Stability against breakup of ⁹Be K⁻ K⁻ K⁻

Four point charges move in continuous three-dimensional space, with H = Σ pᵢ²/2mᵢ + Σᵢ<ⱼ qᵢqⱼ/rᵢⱼ and ħ = 1. Particles 1 to 4 are ⁹Be, K⁻, K⁻, K⁻, with charges +4, −1, −1, −1 and masses 79.43, 4.672, 4.672, 4.672 in muon masses, so that energies are in muonic hartree. Only Coulomb forces act, and nothing decays. E is the bottom of the spectrum, at zero total momentum. No exclusion principle is imposed, as if identical particles were bosons or all had different internal states. Labels such as 12 name groups of particles. Is there a bound state, and by how much?

All bounds are rounded outwards (lower ones down, upper ones up). Percentages come from the printed numbers and, except the first trial function's, are rounded down.

By the HVZ theorem the continuum starts at the lowest breakup into two fragments. A trial energy proves binding only against lower bounds on those. A fragment with no attraction counts as 0, and a pair with attraction −g/r and ν = 1/mᵢ + 1/mⱼ has −g²/(2ν). Triples are bounded below by a verified local energy (Barta) or by their pairs. Upper bounds come from Gaussians or from their own breakups. Rounded outwards:
12 (⁹Be K⁻), 13, 14: g = 4, ν = 1/79.43 + 1/4.672, energy [−35.300, −35.299]
123 (⁹Be K⁻ K⁻), 124, 134: [−60.303, −60.185], at least 70% below its pair 12

The breakups, up to symmetry, are:
fragments | their charges | energy
123 + 4 | +2, −1 | [−60.303, −60.185]
12 + 34 | +3, −2 | [−35.300, −35.299]
234 + 1 | −3, +4 | 0
The lowest is 123 + 4. If the lowest breakup has oppositely charged fragments, their 1/r tail binds them. Here every breakup is of that type. So the system is bound whatever a trial function gives.

A first trial function is exp(−Σ aᵢⱼrᵢⱼ²), with a₁₂ = a₁₃ = a₁₄ = 60 and the rest zero. Its kinetic energy is (3/2)Σaν ≈ (3/2)(3 × 60 × 0.2266) ≈ 61.2. Each ⟨1/r⟩ is √(8/(πΩ)), where Ω is the pair's resistance in a network of conductances aᵢⱼ: Ω₁₂ = Ω₁₃ = Ω₁₄ = 0.01667, Ω₂₃ = Ω₂₄ = Ω₃₄ = 0.03333. The potential energy is −12 × 12.36 + 3 × 8.741 ≈ −122.1. The total, about −60.9, is 0.99% below −60.303.

Sums of such Gaussians, symmetrized and with every aᵢⱼ locally optimized as a random search adds terms, under a growing cap on their widths, give in ball arithmetic the upper bounds U. Margins are relative, and rounded down.
Gaussians | U | margin below −60.303 | below −60.185 (no proof) | seconds
1 | −69.6 | 15.4% | 15.6% | 0.02
3 | −75.4 | 25.0% | 25.2% | 0.07
8 | −76.0 | 26.0% | 26.2% | 0.3
20 | −76.144 | 26.2% | 26.5% | 1
60 | −76.152 | 26.2% | 26.5% | 3.0
200 | −76.152 | 26.2% | 26.5% | 17

U first passes −60.303 with one Gaussian. The system is bound, by at least 15.8. A separate splitting of H into triples gives E ≥ −76.69, so the binding energy is at most 16.6.

In the last trial state (⟨1/r⟩ is rounded so as to raise the energy, and ⟨r⟩ is uncertified):
pairs | qᵢqⱼ | ⟨1/r⟩ | ⟨r⟩ | ⟨r⟩ of the pair alone
12, 13, 14 | −4 | 14.878 | 0.105 | 0.0850
23, 24, 34 | +1 | 8.7464 | 0.157 | –